Concavity in a coupling for a lattice exciton on a graph of six sites and twelve bonds

The bonds ⟨ij⟩ are 1–2, 1–3, 1–4, 2–3, 2–4, 2–5, 2–6, 3–4, 3–5, 3–6, 4–5, 4–6. An electron hops with amplitude −t and a hole with −t′. They have energy U on the same site and V on bonded sites. Bound the lowest eigenvalue E(U) over the whole range given, and at its midpoint the ground-state mean O of dH/dU, which is the projector on sharing a site.
  (a) t = 2; t′ = 2 on 2–3, 2–4, 3–4 and 1 elsewhere; V = −2; −7 ≤ U ≤ −5
  (b) t = 1; t′ = 4; V = −2; −7 ≤ U ≤ −1
  (c) t = 1 on 2–3, 2–4, 3–4 and 2 elsewhere; t′ = 4; V = −2; −8 ≤ U ≤ −4

Bounds are rounded outwards (lower ones down, upper ones up). Percentages come from the rounded numbers as printed.

(a) Let ψ depend on the particles' sites, in the order named. No off-diagonal element is positive, so by Perron–Frobenius some ground state is nonnegative and has every symmetry. Up to the site permutations (1 5 6), (1 5), (2 3) and (2 4), the amplitudes (with their weights) are ψ₁ on [1,1] (3), ψ₂ on [1,2] (9), ψ₃ on [1,5] (6), ψ₄ on [2,1] (9), ψ₅ on [2,2] (3), ψ₆ on [2,3] (6). The weight w counts the configurations that share an amplitude. H is symmetric for the squared norm Σ wψ², and ⟨H⟩ = Σ wψ(Hψ)/Σ wψ². On the amplitudes, H acts as
  (Hψ)₁ = Uψ₁ − 3ψ₂ − 6ψ₄
  (Hψ)₂ = −ψ₁ − 6ψ₂ − 2ψ₃ − 2ψ₅ − 4ψ₆
  (Hψ)₃ = −3ψ₂ − 6ψ₄
  (Hψ)₄ = −2ψ₁ − 4ψ₃ − 6ψ₄ − ψ₅ − 2ψ₆
  (Hψ)₅ = −6ψ₂ − 3ψ₄ + Uψ₅ − 8ψ₆
  (Hψ)₆ = −6ψ₂ − 3ψ₄ − 4ψ₅ − 6ψ₆

For any positive ψ, the lowest level is a weighted average of the entry-by-entry ratios Hψ/ψ, as the overlap of ψ with that nonnegative ground state shows. So the least ratio is a lower bound (Barta). Barta's bound at the two ends:
  at U = −7, ψ = (19, 26, 12, 19, 50, 37) gives Hψ = (−325, −447, −192, −324, −859, −635) and E ≥ −447/26 ≥ −17.20
  at U = −5, ψ = (14, 22, 10, 16, 37, 31) gives Hψ = (−232, −364, −162, −263, −613, −514) and E ≥ −514/31 ≥ −16.59
A minimum of linear functions is concave, so in between E lies above the chord through these bounds: E ≥ −15.065 + 0.305U.

The trial state (5, 7, 3, 5, 13, 10) gives
  E ≤ [−765 − 7497 − 918 − 3825 − 5343 − 10140 + (75 + 507)U]/(75 + 441 + 54 + 225 + 507 + 600) = (−28488 + 582U)/1902,
so −16.895 ≤ E(−6) ≤ −16.81. The midpoint's ground state is a trial state at both ends, so E(midpoint ± s) ≤ E(midpoint) ± sO. Thus (−16.59 + 16.81) ≤ O ≤ (−16.81 + 17.2), or 0.220 ≤ O ≤ 0.390. Numerically (uncertified) E(−6) ≈ −16.817 and O ≈ 0.293, so the range is 58% of |O|.

(b) Now
  (Hψ)₁ = Uψ₁ − 12ψ₂ − 3ψ₄
  (Hψ)₂ = −4ψ₁ − 10ψ₂ − 8ψ₃ − ψ₅ − 2ψ₆
  (Hψ)₃ = −12ψ₂ − 3ψ₄
  (Hψ)₄ = −ψ₁ − 2ψ₃ − 4ψ₄ − 4ψ₅ − 8ψ₆
  (Hψ)₅ = −3ψ₂ − 12ψ₄ + Uψ₅ − 10ψ₆
  (Hψ)₆ = −3ψ₂ − 12ψ₄ − 5ψ₅ − 7ψ₆

Barta's bound at the two ends:
  at U = −7, ψ = (27, 29, 19, 32, 54, 44) gives Hψ = (−633, −692, −444, −761, −1289, −1049) and E ≥ −1289/54 ≥ −23.88
  at U = −1, ψ = (26, 37, 25, 38, 51, 53) gives Hψ = (−584, −831, −558, −856, −1148, −1193) and E ≥ −428/19 ≥ −22.53
The chord gives E ≥ −22.305 + 0.225U.

The trial state (7, 9, 6, 10, 15, 14) gives
  E ≤ [−2898 − 16929 − 4968 − 20790 − 12915 − 26880 + (147 + 675)U]/(147 + 729 + 216 + 900 + 675 + 1176) = (−85380 + 822U)/3843,
so −23.205 ≤ E(−4) ≤ −23.07. The ends then give (−22.53 + 23.07)/3 ≤ O ≤ (−23.07 + 23.88)/3, or 0.180 ≤ O ≤ 0.270. Numerically E(−4) ≈ −23.075 and O ≈ 0.216, so the range is 42% of |O|.

(c) Now
  (Hψ)₁ = Uψ₁ − 12ψ₂ − 6ψ₄
  (Hψ)₂ = −4ψ₁ − 10ψ₂ − 8ψ₃ − 2ψ₅ − 4ψ₆
  (Hψ)₃ = −12ψ₂ − 6ψ₄
  (Hψ)₄ = −2ψ₁ − 4ψ₃ − 4ψ₄ − 4ψ₅ − 8ψ₆
  (Hψ)₅ = −6ψ₂ − 12ψ₄ + Uψ₅ − 10ψ₆
  (Hψ)₆ = −6ψ₂ − 12ψ₄ − 5ψ₅ − 7ψ₆

Barta's bound at the two ends:
  at U = −8, ψ = (33, 36, 24, 32, 55, 44) gives Hψ = (−888, −970, −624, −862, −1480, −1183) and E ≥ −485/18 ≥ −26.95
  at U = −4, ψ = (26, 33, 22, 29, 43, 40) gives Hψ = (−674, −856, −570, −748, −1118, −1041) and E ≥ −1041/40 ≥ −26.03
The chord gives E ≥ −25.11 + 0.23U.

The trial state (8, 9, 6, 8, 13, 11) gives
  E ≤ [−3744 − 19440 − 5616 − 15264 − 10140 − 19272 + (192 + 507)U]/(192 + 729 + 216 + 576 + 507 + 726) = (−73476 + 699U)/2946,
so −26.490 ≤ E(−6) ≤ −26.36. The ends then give (−26.03 + 26.36)/2 ≤ O ≤ (−26.36 + 26.95)/2, or 0.165 ≤ O ≤ 0.295. Numerically E(−6) ≈ −26.369 and O ≈ 0.229, so the range is 57% of |O|.